Particular solutions in a notched octagon

The vertices are A(0, 0), B(2, 0), C(5, 4), D(7, 1), E(8, 4), F(7, 7), G(1, 8) and H(0, 1), anticlockwise. Enclose the lowest eigenvalues of the continuum −∇² with hard walls.

Bounds are rounded outwards (lower ones down, upper ones up), and the relative error ε is rounded up.

In polar coordinates about a corner, with θ = 0 on the next side and continuous across the polygon, write [ν] = J_ν(0.827r) sin νθ. If ν is a multiple of 180°/angle, this vanishes on both adjacent sides. The sum u of the terms below solves −∇²u = 0.827²u exactly, and is fitted to be small on the walls. Every fit starts from an accurate finite-element estimate of the level.

corner | angle | terms | r, θ at (3, 5) | value there
A | 90° | 2.1[2] | 5.831, 59.0° | 0.20076
B | 126.87° | 0.2[1.419] − 1.89[2.838] | 5.099, 25.6° | −0.77998
C | 289.44° | 1.07[0.622] − 0.9[1.244] + 0.6[1.866] + 0.44[2.488] + 0.05[3.109] − 0.9[3.731] | 2.236, 209.7° | 1.05676
D | 52.13° | 1.36[3.453] | 5.657, 63.4° | −0.35738
E | 143.13° | −0.11[1.258] − 0.91[2.515] | 5.099, 60.3° | −0.17925
F | 117.90° | 0.55[1.527] + 2.52[3.054] | 4.472, 36.0° | 1.08640
G | 88.67° | 0.66[2.030] | 3.606, 41.8° | 0.31748
H | 171.87° | −1.01[1.047] + 0.93[2.095] − 0.23[3.142] | 5.000, 143.1° | −0.33731

side | u at its midpoint, corner by corner | proved bound on its size along the side
AB | 0.0937 + 0.4057 − 0.1871 − 0.0248 − 0.0582 − 0.2282 = 0.0011 | 0.0100
BC | 0.8604 − 0.1951 + 0.3398 − 0.3611 − 0.0389 − 0.6016 = 0.0035 | 0.0085
CD | −0.1178 + 0.7010 + 0.1718 − 0.9283 − 0.1688 + 0.3350 = −0.0071 | 0.013
DE | −0.390 + 0.650 + 0.118 − 0.564 − 0.176 + 0.358 = −0.004 | 0.027
EF | −0.3794 − 0.0434 − 0.0735 + 0.3079 − 0.0470 + 0.2359 = 0.0005 | 0.015
FG | −0.5213 + 0.0877 + 0.3115 + 0.1906 − 0.3385 + 0.2691 = −0.0009 | 0.0081
GH | 0.1937 − 0.2914 − 0.0320 − 0.3101 + 0.0519 + 0.3850 = −0.0029 | 0.012
HA | 0.1607 + 0.1084 + 0.1946 − 0.2285 − 0.2277 − 0.0035 = 0.0040 | 0.0093

On the disc of radius 2.2 about (3, 5), the angular mean of u is 1.007 J₀(0.827r), whose square integrates to 1.007²π×2.2²(J₀² + J₁²), with J₀ = 0.329 and J₁ = 0.582 at the rim. So ‖u‖ ≥ 2.62. Then ε = (wall maximum)√area/‖u‖ ≤ 0.027√41.5/2.62 ≤ 0.067, and Moler–Payne puts a level between 0.827²/(1 ± ε), in [0.640, 0.734]. It is λ₁, since finite elements prove λ₂ ≥ 1.18. Longer sums, with the wavenumber refitted, give:

terms | relative error ε | lower | upper | time
24 | 0.033 | 0.662 | 0.708 | 0.4 s
32 | 0.0012 | 0.6837 | 0.6854 | 0.5 s
40 | 0.00016 | 0.68447 | 0.68469 | 0.6 s
48 | 7.2×10⁻⁵ | 0.684530 | 0.684629 | 0.8 s

With one corner left out and all 40 terms placed at the others, ε is useless without C (ν = 0.622), 0.014 without F (ν = 1.527), 0.0090 without E (ν = 1.258), 0.0065 without B (ν = 1.419), 0.0024 without H (ν = 1.047), 0.00087 without G (ν = 2.030), 0.00028 without A (ν = 2) and 0.00028 without D (ν = 3.453).

Higher levels are enclosed in the same way, and numbered by finite-element bounds on their neighbours.

level | the one before ≤ | the next ≥ | ε, 48 terms | enclosure
2 | 0.685 | 1.52 | 0.00016 | 1.20524 to 1.20564
3 | 1.21 | 2.16 | 0.00022 | 1.54705 to 1.54774
4 | 1.55 | 2.19 | 0.00067 | not identified